Seven quantum particles joined as a network of 11 bonds: bounds from springs

Seven distinguishable particles of mass 1 move in the three-dimensional continuum at zero total momentum. They are bonded along 12, 13, 15, 16, 17, 23, 34, 45, 47, 56, 57, and H = Σpᵢ²/2mᵢ + Σ_bonds v(r), with ħ = 1. Bound the ground-state energy E for v = −1/r and v = r³.

Bounds are rounded outwards (lower ones down, upper ones up), and the constants in their formulas in the safe direction. Percentages come from the printed numbers.

If the kinetic energy is at least Σap², with each p conjugate to its bond, then E is at least the sum of the lowest levels e(a) of ap² + v. The naive split divides each particle's 1/2m equally among its bonds. Any springs kr²/2 on the bonds give a split that wastes nothing: if their ground state has ⟨r²⟩ = (3/2)D on a bond, then a = kD²/2 and p = Σₗ⟨rₗ·r⟩pₗ/⟨r²⟩ (optimized Hall–Post). In the tables D, a and e are rounded down in turn, and sums count each bond of a row. For k = 1 the normal modes' z = ω² solve z⁶ − 22z⁵ + 193z⁴ − 860z³ + 2041z² − 2432z + 1134 = 0, and are 1.41, 1.90, 3.22, 4.21, 4.95, 6.31, so Σω = ΣD ≈ 11.15.
bonds | naive a | D | a
12 | 1/10 + 1/4 = 7/20 | 1.059955 | 0.561752
13 | 1/10 + 1/6 = 4/15 | 0.960872 | 0.461637
15 | 1/10 + 1/8 = 9/40 | 0.891791 | 0.397645
16 | 1/10 + 1/4 = 7/20 | 1.050823 | 0.552114
17 | 1/10 + 1/6 = 4/15 | 0.965002 | 0.465614
23 | 1/4 + 1/6 = 5/12 | 1.102013 | 0.607216
34 | 1/6 + 1/6 = 1/3 | 1.071788 | 0.574364
45 | 1/6 + 1/8 = 7/24 | 0.989853 | 0.489904
47 | 1/6 + 1/6 = 1/3 | 1.022498 | 0.522751
56 | 1/8 + 1/4 = 3/8 | 1.070021 | 0.572472
57 | 1/8 + 1/6 = 7/24 | 0.964260 | 0.464898

For v = −1/r, scaling gives e(a) = −0.25/a. The best springs obey k ∝ 1/D^(3/2), solved by iteration (0.06 s) and rounded.
bond | naive e | e at k = 1 | tuned k | D | a | e
12 | −0.7143 | −0.4451 | 0.62 | 1.3268 | 0.5457 | −0.4582
13 | −0.9375 | −0.5416 | 0.79 | 1.1249 | 0.4998 | −0.5003
15 | −1.1112 | −0.6288 | 1 | 0.9621 | 0.4628 | −0.5402
16 | −0.7143 | −0.4529 | 0.67 | 1.2564 | 0.5288 | −0.4728
17 | −0.9375 | −0.5370 | 0.88 | 1.0483 | 0.4835 | −0.5171
23 | −0.6000 | −0.4118 | 0.56 | 1.4171 | 0.5622 | −0.4447
34 | −0.7500 | −0.4353 | 0.65 | 1.2853 | 0.5368 | −0.4658
45 | −0.8572 | −0.5104 | 0.81 | 1.1093 | 0.4983 | −0.5018
47 | −0.7500 | −0.4783 | 0.76 | 1.1555 | 0.5073 | −0.4929
56 | −0.6667 | −0.4368 | 0.65 | 1.2804 | 0.5328 | −0.4693
57 | −0.8572 | −0.5378 | 0.89 | 1.0400 | 0.4813 | −0.5195
Summing over bonds gives E ≥ −8.8959 (naive), −5.4158 (k = 1) and −5.3826 (tuned k). Parabolas α + 0.11 kr²/2 that touch v lie above it, so envelope theory gives Σα + (3/2)Σω ≤ −7.1683 + 14.4027 × √0.11, and E ≤ −2.3914. A Gaussian with variances sD has ⟨H⟩ ≤ 3.6007/s − 8.1107/√s, so E ≤ −4.5674 at s = 0.788. Write it as exp(−ρ²/4s). Any function of this hyperradius ρ sees at most −0.80016∇² − 32.953/ρ in 18 dimensions, the operator that reproduces those terms, so E ≤ −4.6958.
Thus −5.3826 ≤ E ≤ −4.6958. Relative to the best upper bound, the three splits fall short by 89%, 15% and 15%, and the envelope misses by 49%. Tuning the springs closes 5% of the gap left at k = 1.

For v = r³, scaling gives e(a) ≥ 3.45056 a^(3/5). The best springs obey k ∝ √D, solved by iteration (0.05 s) and rounded.
bond | naive e | e at k = 1 | tuned k | D | a | e
12 | 1.837 | 2.44127 | 0.98 | 1.072236 | 0.563348 | 2.44543
13 | 1.561 | 2.17005 | 0.94 | 0.980777 | 0.452104 | 2.14305
15 | 1.409 | 1.98420 | 0.91 | 0.918141 | 0.383557 | 1.94172
16 | 1.837 | 2.41605 | 0.98 | 1.064986 | 0.555755 | 2.42560
17 | 1.561 | 2.18124 | 0.95 | 0.989057 | 0.464661 | 2.17856
23 | 2.040 | 2.55797 | 1 | 1.108754 | 0.614667 | 2.57675
34 | 1.784 | 2.47401 | 0.99 | 1.083931 | 0.581578 | 2.49261
45 | 1.647 | 2.24882 | 0.96 | 1.009825 | 0.489478 | 2.24765
47 | 1.784 | 2.33811 | 0.97 | 1.040688 | 0.525270 | 2.34487
56 | 1.915 | 2.46911 | 0.99 | 1.082500 | 0.580044 | 2.48866
57 | 1.647 | 2.17923 | 0.95 | 0.988212 | 0.463867 | 2.17633
Summing over bonds gives E ≥ 19.022 (naive), 25.46006 (k = 1) and 25.46123 (tuned k). Parabolas α + 2.95 kr²/2 that touch v lie below it, so envelope theory gives Σα + (3/2)Σω ≥ −4.716 + 16.444 × √2.95, and E ≥ 23.527. A Gaussian with variances sD has ⟨H⟩ ≤ 4.1111/s + 73.566 s^(3/2), so E ≤ 25.547 at s = 0.268. Functions of its hyperradius see at most −0.91358∇² + 0.92538 ρ³ in 18 dimensions, so E ≤ 25.526.
Thus 25.46123 ≤ E ≤ 25.526. Relative to the best upper bound, the three splits fall short by 25%, 0.26% and 0.25%, and the envelope misses by 7.8%. Tuning the springs closes 2% of the gap left at k = 1.